11 to 32 fermions held together by a logarithmic potential in two dimensions

N identical fermions move in the two-dimensional continuum at zero total momentum, with H = Σpᵢ²/2m + Σv(rᵢⱼ) over all pairs and v(r) = ln r. Units are ħ = m = 1. They have three spin states. Bound the bottom E of the spectrum when these hold 4 + 4 + 3, 6 + 4 + 4 or 15 + 9 + 8 particles.

Bounds are rounded outwards (lower ones down, upper ones up), with each boson energy in the summary rounded up. Gaps come from the printed numbers.

Pairs. At zero total momentum H is the sum over pairs of ap² + v with a = 2/N (Hall–Post), so an even pair is above that operator's lowest even level, and an odd pair above its lowest odd one. Even pairs outnumber odd ones by at most Σ(column − row) over the Young diagram whose columns are the spin populations.
Stars. H is also half the sum, over each choice of a central particle, of the others moving independently around it in ap² + v with a = 1/(N − 1) (Lévy-Leblond). They must fill its levels by Pauli's rule. Let Fₙ be the sum of the lowest n states; labels such as 1p count the levels within a partial wave. A spin state with n particles then contributes [(N − n)Fₙ + nFₙ₋₁]/2.
Upper bounds come from determinants of oscillator orbitals, the lowest being exp(−r²/2s), filled in the order x, y, xx, xy, …. With Q quanta, their internal kinetic energy is (Q + (N − 1))/2s, and their potential energy is a sum of Talmi integrals Iₖ, the means of v in the densities r²ᵏ exp(−r²/2s). As v is concave in r², any tangent α + λr² lies above it, and that solvable problem bounds E from the same side (envelope theory).

N = 4 + 4 + 3. At a = 2/11 the even and odd levels are at least −0.3259 and 0.5338. The diagram gives −5, so at least 30 of the 55 pairs are odd, and E ≥ 25 × (−0.3259) + 30 × 0.5338 ≥ 7.86. At a = 1/10 the lowest states are at or above −0.6248 (1s), 0.2348 (1p ×2) and 0.5099 (2s), so E ≥ 7 F₄ + 8 F₃ + 1.5 F₂ = 7 × 0.3547 + 8 × (−0.1552) + 1.5 × (−0.3900) ≥ 0.65. The determinant has Q = 10 and ⟨H⟩ = 10/s + (1257/64)I₀ + (403/16)I₁ + (75/32)I₂ + (99/16)I₃ + (105/64)I₄. At s = 0.364, I₀, I₁, … ≈ −0.44733, 0.052665, 0.30267, 0.46933, 0.59433, so ⟨H⟩ ≈ 27.473 − 2.871 and E ≤ 24.61. The tangent at r = 1.21 has α ≈ −0.3094 and λ ≈ 0.3415, so E ≤ 55α + 20√(22λ) ≤ 37.81.

N = 6 + 4 + 4. At a = 1/7 the even and odd levels are at least −0.4465 and 0.4132. The diagram gives −15, so at least 53 of the 91 pairs are odd, and E ≥ 38 × (−0.4465) + 53 × 0.4132 ≥ 4.93. At a = 1/13 the lowest states are at or above −0.7560 (1s), 0.1037 (1p ×2), 0.3787 (2s) and 0.5618 (1d ×2), so E ≥ 4 F₆ + 3 F₅ + 10 F₄ + 4 F₃ = 4 × 0.9537 + 3 × 0.3919 + 10 × (−0.1699) + 4 × (−0.5486) ≥ 1.09. The determinant has Q = 16 and ⟨H⟩ = 14.5/s + (1769/64)I₀ + (687/16)I₁ − (53/32)I₂ + (255/16)I₃ + (393/64)I₄. At s = 0.319, I₀, I₁, … ≈ −0.51332, −0.013316, 0.23668, 0.40335, 0.52835, so ⟨H⟩ ≈ 45.455 − 5.479 and E ≤ 39.98. The tangent at r = 1.19 has α ≈ −0.3260 and λ ≈ 0.3531, so E ≤ 91α + 29√(28λ) ≤ 61.52.

N = 15 + 9 + 8. At a = 1/16 the even and odd levels are at least −0.8598 and −0.0002. The diagram gives −144, so at least 320 of the 496 pairs are odd, and E ≥ 176 × (−0.8598) + 320 × (−0.0002) ≥ −151.4. At a = 1/31 the lowest states are at or above −1.1905 (1s), −0.3309 (1p ×2), −0.0558 (2s), 0.1273 (1d ×2), 0.2924 (2p ×2), 0.4408 (1f ×2), 0.4601 (3s), 0.5588 (2d ×2) and 0.6773 (3p ×2), so E ≥ 8.5 F₁₅ + 7.5 F₁₄ + 11.5 F₉ + 16.5 F₈ + 4 F₇ = 8.5 × 2.7452 + 7.5 × 2.0679 + 11.5 × (−0.6279) + 16.5 × (−1.0687) + 4 × (−1.3611) ≥ 8.5. The determinant has Q = 71 and ⟨H⟩ = 51/s + ⟨V⟩. At s = 0.206, ⟨H⟩ ≈ 247.6 − 42.9 and E ≤ 204.7. The tangent at r = 1.16 has α ≈ −0.3516 and λ ≈ 0.3716, so E ≤ 496α + 102√(64λ) ≤ 323.1.

Summary. The first bound puts every pair in the even level. The gap is between the best lower bound and the upper one, relative to the trial state's kinetic energy.
N | no Pauli rule | parity | stars | upper bound | gap
4 + 4 + 3 | −17.93 | 7.86 | 0.65 | 24.61 | 61% (parity)
6 + 4 + 4 | −40.64 | 4.93 | 1.09 | 39.98 | 77% (parity)
15 + 9 + 8 | −426.5 | −151.4 | 8.5 | 204.7 | 79% (stars)
Subtracting the energy of a Gaussian state of as many bosons proves that antisymmetry costs at least 7.86 + 16.19 = 24.05 for N = 11, 4.93 + 37.76 = 42.69 for N = 14 and 8.5 + 410.8 = 419.3 for N = 32.